A sum of squares for two coupled anharmonic coordinates

(a) A particle in two dimensions has H = −∇² + V with V = x⁴/4 + x²y²/4 + 2y⁴ − y² (ħ²/2m = 1). E₀ is its lowest energy. Enclose E₀ between a sum of squares and a Gaussian.
(b) As in (a), with V = x⁴/4 + x²y²/2 + 2y⁴ − y².
(c) As in (a), with V = x⁴/4 + 2x²y² + 2y⁴ − y².

Bounds are rounded outwards (lower ones down, upper ones up). Gaps and percentages come from the rounded numbers as printed.

(a) For any real vector field W, H = ΣAᵢ†Aᵢ + U with Aᵢ = ∂ᵢ + Wᵢ and U = V + div W − |W|². So E₀ ≥ min U.

W = (2x/3, 2y/3) has div W = 4/3 and |W|² = 4x²/9 + 4y²/9, so
  U = x⁴/4 + x²y²/4 + 2y⁴ − 4x²/9 − 13y²/9 + 4/3
    = (1/4)(x² − 8/9)² + 2(y² − 13/36)² + x²y²/4 + 7/8
and E₀ ≥ 7/8 = 0.875.

W = (2x/3, y) has div W = 5/3 and |W|² = 4x²/9 + y², so
  U = x⁴/4 + x²y²/4 + 2y⁴ − 4x²/9 − 2y² + 5/3
    = (1/4)(x² + y²/2 − 8/9)² + (31/16)(y² − 128/279)² + 2665/2511
and E₀ ≥ 2665/2511 > 1.061.

Upper bound. Let ψ² be Gaussian with variances (α, β) and mean 0, so that its kinetic energy is 1/(4α) + 1/(4β). Here ⟨V⟩ = 3α²/4 + αβ/4 + 6β² − β. With α = 1/2 and β = 1/3, E₀ ≤ (1/2 + 3/4) + (3/16 + 1/24 + 2/3 − 1/3) = 29/16 < 1.813.

So 1.061 ≤ E₀ ≤ 1.813, a gap of 40% of the zero-point energy (1.87). Numerically (uncertified) E₀ ≈ 1.7428. On the same scale the lower bounds 0.875 and 1.061 miss it by 46% and 36%, and the upper by 3.8%.

(b) W = (2x/3, 2y/3) has div W = 4/3 and |W|² = 4x²/9 + 4y²/9, so
  U = x⁴/4 + x²y²/2 + 2y⁴ − 4x²/9 − 13y²/9 + 4/3
    = (1/4)(x² + y² − 8/9)² + (7/4)(y² − 2/7)² + 563/567
and E₀ ≥ 563/567 > 0.99.

W = (2x/3, y) has div W = 5/3 and |W|² = 4x²/9 + y², so
  U = x⁴/4 + x²y²/2 + 2y⁴ − 4x²/9 − 2y² + 5/3
    = (1/4)(x² + y² − 8/9)² + (7/4)(y² − 4/9)² + 91/81
and E₀ ≥ 91/81 > 1.12.

Upper bound. Here ⟨V⟩ = 3α²/4 + αβ/2 + 6β² − β. With α = 1/2 and β = 1/4, E₀ ≤ (1/2 + 1) + (3/16 + 1/16 + 3/8 − 1/4) = 15/8 < 1.88.

So 1.12 ≤ E₀ ≤ 1.88, a gap of 40% of the zero-point energy (1.91). Numerically (uncertified) E₀ ≈ 1.785. On the same scale the lower bounds 0.99 and 1.12 miss it by 42% and 35%, and the upper by 5.0%.

(c) W = (3x/4, 3y/4) has div W = 3/2 and |W|² = 9x²/16 + 9y²/16, so
  U = x⁴/4 + 2x²y² + 2y⁴ − 9x²/16 − 25y²/16 + 3/2
    = (1/4)(x² + 5y²/2 − 9/8)² + (7/16)(y² − 5/28)² + 3x²y²/4 + 131/112
and E₀ ≥ 131/112 > 1.169.

W = (x, 4y/3) has div W = 7/3 and |W|² = x² + 16y²/9, so
  U = x⁴/4 + 2x²y² + 2y⁴ − x² − 25y²/9 + 7/3
    = (1/4)(x² + 8y²/3 − 2)² + (2/9)(y² − 1/4)² + 2x²y²/3 + 95/72
and E₀ ≥ 95/72 > 1.319.

Upper bound. Here ⟨V⟩ = 3α²/4 + 2αβ + 6β² − β. With α = 1/2 and β = 1/4, E₀ ≤ (1/2 + 1) + (3/16 + 1/4 + 3/8 − 1/4) = 33/16 < 2.063.

So 1.319 ≤ E₀ ≤ 2.063, a gap of 35% of the zero-point energy (2.12). Numerically (uncertified) E₀ ≈ 1.9945. On the same scale the lower bounds 1.169 and 1.319 miss it by 39% and 32%, and the upper by 3.2%.